Density-matrix bounds for HSiP as the Si–P bond stretches, (8e, 8o)

The model geometry is linear, with these bond lengths in Å: Si–P 1.95; Si–H 1.49. From there Si–P is set to r = 1.7, 1.95, 2.3, 2.8, 3.3, 3.9 and 4.9 Å, the pieces moving rigidly. At each point H is the Coulomb Hamiltonian of 8 electrons in the 8 natural orbitals of a ¹A₁ CASSCF/def2-SVP solution, with 11 inner orbitals (7 a₁, 2 b₁, 2 b₂) kept full. This finite model is defined by its integrals in double precision, and its lower bounds say nothing about the continuum.

Orbitals at 1.95 Å (C2v labels; main atomic weights):
1 (a₁): σ(Si–H); H 1s 42%, Si 3s 36%
2 (a₁): σ(Si–P); P 3p 52%, Si 3p 22%
3 (b₁), 4 (b₂): π(Si–P); P 3p 56%, Si 3p 43%
5 (b₁), 6 (b₂): π*(Si–P); Si 3p 57%, P 3p 43%
7 (a₁): σ*(Si–P, Si–H); Si 3s 43%, P 3p 27%
8 (a₁): σ*(Si–P, Si–H); Si 3p 46%, H 1s 24%, non-valence 10%

E(r) is H's lowest singlet eigenvalue, in millihartree (mEh) from −629.964 hartree. The correlation energy will mean its depth below the restricted Hartree–Fock solution of H that is reached from Φ, the closed-shell determinant of these orbitals with most weight in that state. How do the lower bounds hold up along this path, and do MP2 or coupled cluster fall below them?

Energy bounds are rounded outwards (lower ones down, upper ones up), and MP2, CCSD and CCSD(T) energies towards E. The bounds' gaps, and the percentages that follow, come from the printed numbers.

⟨H⟩ is linear in the one- and two-electron density matrices (the moments), so its minimum under conditions that every state obeys is a lower bound, here certified in interval arithmetic. The minimizing moments are called the optimum. With annihilators a, occupations n = a†a and their total N, ⟨B†B⟩ ≥ 0 for any linear combination B of monomials aa (D), a†a† (Q) or a†a (G). For aaa (T1) or a†aa (T2), the three-electron terms cancel in ⟨B†B + BB†⟩ ≥ 0. The moments are spin-invariant, and obey the sum rules ⟨X(N − 8)⟩ = ⟨XS_z⟩ = 0 for X = 1 or a†a.

Full CI gives the trial state Ψ (¹A₁), which is numerically exact, so the gaps below are the lower bounds' own slack.
r | natural occupations | weight of Φ | correlation energy | E ≤
1.7 Å | 1.98 1.97 1.95 1.95 0.05 0.05 0.04 0.01 | 0.92 | 79.4 | −33.401
1.95 Å | 1.97 1.95 1.91 1.91 0.09 0.09 0.06 0.01 | 0.88 | 100 | −100.573
2.3 Å | 1.97 1.92 1.82 1.82 0.18 0.18 0.09 0.02 | 0.79 | 134 | −73.19
2.8 Å | 1.97 1.81 1.58 1.58 0.42 0.42 0.21 0.02 | 0.55 | 167 | −2.45
3.3 Å | 1.97 1.53 1.25 1.25 0.74 0.74 0.48 0.02 | 0.26 | 183 | 35.10
3.9 Å | 1.97 1.24 1.07 1.07 0.93 0.93 0.77 0.02 | 0.11 | 204 | 47.049
4.9 Å | 1.97 1.06 1.01 1.01 0.99 0.99 0.94 0.02 | 0.07 | 226 | 49.853

Lower bounds, with each gap as a share of the correlation energy:
r | DQ | DQG | DQG+T1 | DQG+T1+T2
1.7 Å | −379 (435%) | −42.80 (12%) | −37.10 (4.7%) | −33.914 (0.65%)
1.95 Å | −578 (477%) | −113.19 (13%) | −106.09 (5.5%) | −101.574 (1.0%)
2.3 Å | −764 (516%) | −90.67 (13%) | −82.24 (6.8%) | −75.41 (1.7%)
2.8 Å | −961 (574%) | −26.5 (14%) | −14.53 (7.2%) | −6.68 (2.5%)
3.3 Å | −1094 (617%) | 13.2 (12%) | 26.87 (4.5%) | 32.73 (1.3%)
3.9 Å | −1205 (614%) | 35.28 (5.8%) | 44.64 (1.2%) | 46.603 (0.22%)
4.9 Å | −1340 (615%) | 43.57 (2.8%) | 49.115 (0.33%) | 49.775 (0.035%)
mean seconds | 0.2 | 0.3 | 0.5 | 2.9

Next is the DQG optimum, uncertified. An eigenvalue is the least value of a condition's mean square over B with coefficients of norm 1 (– if above −10⁻⁵).
r | DQG gap | largest difference from Ψ's occupations | T1 eigenvalue | T2 eigenvalue | gap closed by T1
1.7 Å | 9.399 | 0.0096 | −0.0095 | −0.012 | 61%
1.95 Å | 12.617 | 0.015 | −0.013 | −0.016 | 56%
2.3 Å | 17.48 | 0.019 | −0.021 | −0.025 | 48%
2.8 Å | 24.05 | 0.032 | −0.041 | −0.055 | 50%
3.3 Å | 21.9 | 0.12 | −0.090 | −0.11 | 62%
3.9 Å | 11.769 | 0.15 | −0.10 | −0.17 | 80%
4.9 Å | 6.283 | 0.065 | −0.085 | −0.15 | 88%

At 1.95 Å, Ψ has the leading weights |22220000⟩ 0.881, |22111100⟩ 0.021, |22022000⟩ 0.021 (digits are occupations of that point's natural orbitals, in order). The DQG optimum violates T1, for example on orbitals 1 [σ(Si–H)], 2 [σ(Si–P)] and 7, 8 [σ*(Si–P, Si–H)]. Take B₁ = a₈↑a₇↑a₁↑ and B₂ = a₈↑a₇↑a₂↑ (braces are anticommutators).
rounded mean of | Ψ | DQG
{B₁†, B₁} = n₁↑n₇↑n₈↑ + (1−n₁↑)(1−n₇↑)(1−n₈↑) = 1 − n₁↑ − n₇↑ − n₈↑ + n₁↑n₇↑ + n₁↑n₈↑ + n₇↑n₈↑ | 0.0028 | 0.0020
{B₂†, B₂} = n₂↑n₇↑n₈↑ + (1−n₂↑)(1−n₇↑)(1−n₈↑) | 0.0031 | −0.0006
{B₁†, B₂} = [n₇↑n₈↑ − (1−n₇↑)(1−n₈↑)]a†₁↑a₂↑ = −(1 − n₇↑ − n₈↑)a†₁↑a₂↑ | −0.0027 | −0.0042
The last column's −0.0006 for B₂ is already impossible, and the cross term makes it worse. For B = B₁ + B₂, ⟨B†B + BB†⟩ = 0.0020 − 0.0006 − 2×0.0042 = −0.0070, against 0.0005 in Ψ. Alone, this 2×2 block gives E ≥ −112.34, closing 6.7% of the gap.

That optimum also violates T2, for example on orbitals 1 [σ(Si–H)], 2 [σ(Si–P)] and 7, 8 [σ*(Si–P, Si–H)]. Take B₁ = a†₁↓a₈↑a₂↑, B₂ = a†₂↓a₇↑a₁↑ and B₃ = a†₁↓a₇↑a₂↑, with {B₁†, B₂} = 0.
rounded mean of | Ψ | DQG
{B₁†, B₁} = (1−n₁↓)n₂↑n₈↑ + n₁↓(1−n₂↑)(1−n₈↑) = n₁↓ − n₁↓n₂↑ − n₁↓n₈↑ + n₂↑n₈↑ | 0.0207 | 0.0168
{B₂†, B₂} = n₁↑(1−n₂↓)n₇↑ + (1−n₁↑)n₂↓(1−n₇↑) | 0.0127 | 0.0108
{B₃†, B₃} = (1−n₁↓)n₂↑n₇↑ + n₁↓(1−n₂↑)(1−n₇↑) | 0.0108 | 0.0063
{B₁†, B₃} = [(1−n₁↓)n₂↑ − n₁↓(1−n₂↑)]a†₈↑a₇↑ = −(n₁↓ − n₂↑)a†₈↑a₇↑ | 0.0078 | 0.0090
{B₂†, B₃} = −[n₇↑ + (1−n₇↑)]a†₁↑a†₁↓a₂↓a₂↑ = −a†₁↑a†₁↓a₂↓a₂↑ | −0.0053 | −0.0088
For B = B₁ − B₂ − 2B₃, the last column gives ⟨B†B + BB†⟩ = 0.0168 + 0.0108 + 4×0.0063 − 4×0.0090 − 4×0.0088 = −0.0184, against 0.0242 in Ψ. Alone, this 3×3 block gives E ≥ −113.04, closing 1.2% of the gap.

At 2.8 Å, where the DQG gap is largest in mEh, Ψ has the leading weights |22220000⟩ 0.554, |22200200⟩ 0.086, |22022000⟩ 0.086. The DQG optimum violates T1, for example on orbitals 3 [π(Si–P)], 5 [π*(Si–P)] and 7 [σ*(Si–P)]. Take B₁ = a₇↓a₇↑a₅↑ and B₂ = a₅↑a₃↓a₃↑.
rounded mean of | Ψ | DQG
{B₁†, B₁} = n₅↑n₇↑n₇↓ + (1−n₅↑)(1−n₇↑)(1−n₇↓) = 1 − n₅↑ − n₇↑ − n₇↓ + n₅↑n₇↑ + n₅↑n₇↓ + n₇↑n₇↓ | 0.704 | 0.712
{B₂†, B₂} = n₃↑n₃↓n₅↑ + (1−n₃↑)(1−n₃↓)(1−n₅↑) | 0.005 | −0.001
{B₁†, B₂} = [n₅↑ + (1−n₅↑)]a†₇↑a†₇↓a₃↓a₃↑ = a†₇↑a†₇↓a₃↓a₃↑ | −0.045 | −0.098
The last column's −0.001 for B₂ is already impossible, and the cross term makes it worse. For B = B₁ + 5B₂, ⟨B†B + BB†⟩ = 0.712 − 25×0.001 − 10×0.098 = −0.293, against 0.379 in Ψ. Alone, this 2×2 block gives E ≥ −26.2, closing 1.2% of the gap.

That optimum also violates T2, for example on orbitals 2 [σ(Si–P)], 4 [π(Si–P)], 5, 6 [π*(Si–P)] and 7 [σ*(Si–P)]. Take B₁ = a†₅↓a₇↑a₂↑ and B₂ = a†₅↓a₆↑a₄↑.
rounded mean of | Ψ | DQG
{B₁†, B₁} = n₂↑(1−n₅↓)n₇↑ + (1−n₂↑)n₅↓(1−n₇↑) = n₅↓ − n₂↑n₅↓ + n₂↑n₇↑ − n₅↓n₇↑ | 0.022 | 0.021
{B₂†, B₂} = n₄↑(1−n₅↓)n₆↑ + (1−n₄↑)n₅↓(1−n₆↑) | 0.015 | 0.001
{B₁†, B₂} = [(1−n₅↓) + n₅↓]a†₂↑a†₇↑a₆↑a₄↑ = a†₂↑a†₇↑a₆↑a₄↑ | 0.009 | 0.017
In the last column the cross term's size exceeds the Cauchy–Schwarz limit √(0.021×0.001) = 0.005. For B = B₁ − B₂, ⟨B†B + BB†⟩ = 0.021 + 0.001 − 2×0.017 = −0.012, against 0.019 in Ψ. Alone, this 2×2 block gains next to nothing.

At 4.9 Å, Ψ has the leading weights |22111100⟩ 0.089, |21210110⟩ 0.083, |21121010⟩ 0.083. The DQG optimum violates T1, for example on orbitals 2 [σ(Si–P)], 3, 4 [π(Si–P)] and 5, 6 [π*(Si–P)]. Take B₁ = a₆↑a₅↑a₂↑ and B₂ = a₄↑a₃↑a₂↑.
rounded mean of | Ψ | DQG
{B₁†, B₁} = n₂↑n₅↑n₆↑ + (1−n₂↑)(1−n₅↑)(1−n₆↑) = 1 − n₂↑ − n₅↑ − n₆↑ + n₂↑n₅↑ + n₂↑n₆↑ + n₅↑n₆↑ | 0.166 | 0.273
{B₂†, B₂} = n₂↑n₃↑n₄↑ + (1−n₂↑)(1−n₃↑)(1−n₄↑) | 0.168 | 0.051
{B₁†, B₂} = [n₂↑ + (1−n₂↑)]a†₅↑a†₆↑a₄↑a₃↑ = a†₅↑a†₆↑a₄↑a₃↑ | −0.111 | −0.182
In the last column the cross term's size exceeds the Cauchy–Schwarz limit √(0.273×0.051) = 0.118. For B = B₁ + 2B₂, ⟨B†B + BB†⟩ = 0.273 + 4×0.051 − 4×0.182 = −0.251, against 0.394 in Ψ. Alone, this 2×2 block gains next to nothing.

MP2, CCSD (iterated from the CISD amplitudes) and CCSD(T) are floating-point values for the same H, on the restricted Hartree–Fock solution that Φ relaxes to. A value below a lower bound is marked with the first rung that shows it. Unmarked values lie above E.
r | HOMO–LUMO gap (hartree) | MP2 | CCSD | CCSD(T)
1.7 Å | 0.52 | −16.7 | −32.21 | −32.79
1.95 Å | 0.42 | −83.9 | −98.4 | −99.19
2.3 Å | 0.33 | −56.1 | −68.1 | −70.5
2.8 Å | 0.24 | 73.5 | 14.1 | −10.0 < DQG+T1+T2
3.3 Å | 0.18 | 142.9 | 70.7 | 62.5
3.9 Å | 0.14 | 168.4 | 87.6 | 86.4
4.9 Å | 0.11 | 162.8 | 87.2 | 86.9
CCSD(T) is below this H's exact energy at 2.8 Å, by at least −6.68 − (−10.0) = 3.32 mEh (2.0% of the correlation energy).

One point's lower bound and another's upper bound enclose E(4.9 Å) − E(1.95 Å), which the trial energies put at 150.426.
conditions | at least | at most | width over that
DQG | 43.57 − (−100.573) = 144.143 | 49.853 − (−113.19) = 163.043 | 13%
DQG+T1 | 49.115 − (−100.573) = 149.688 | 49.853 − (−106.09) = 155.943 | 4.2%
DQG+T1+T2 | 49.775 − (−100.573) = 150.348 | 49.853 − (−101.574) = 151.427 | 0.72%
DQG proves that 1.95 Å is the lowest of these points in this orbital space, whereas DQ cannot rule out 1.7 Å, 2.3 Å, 2.8 Å, 3.3 Å, 3.9 Å or 4.9 Å.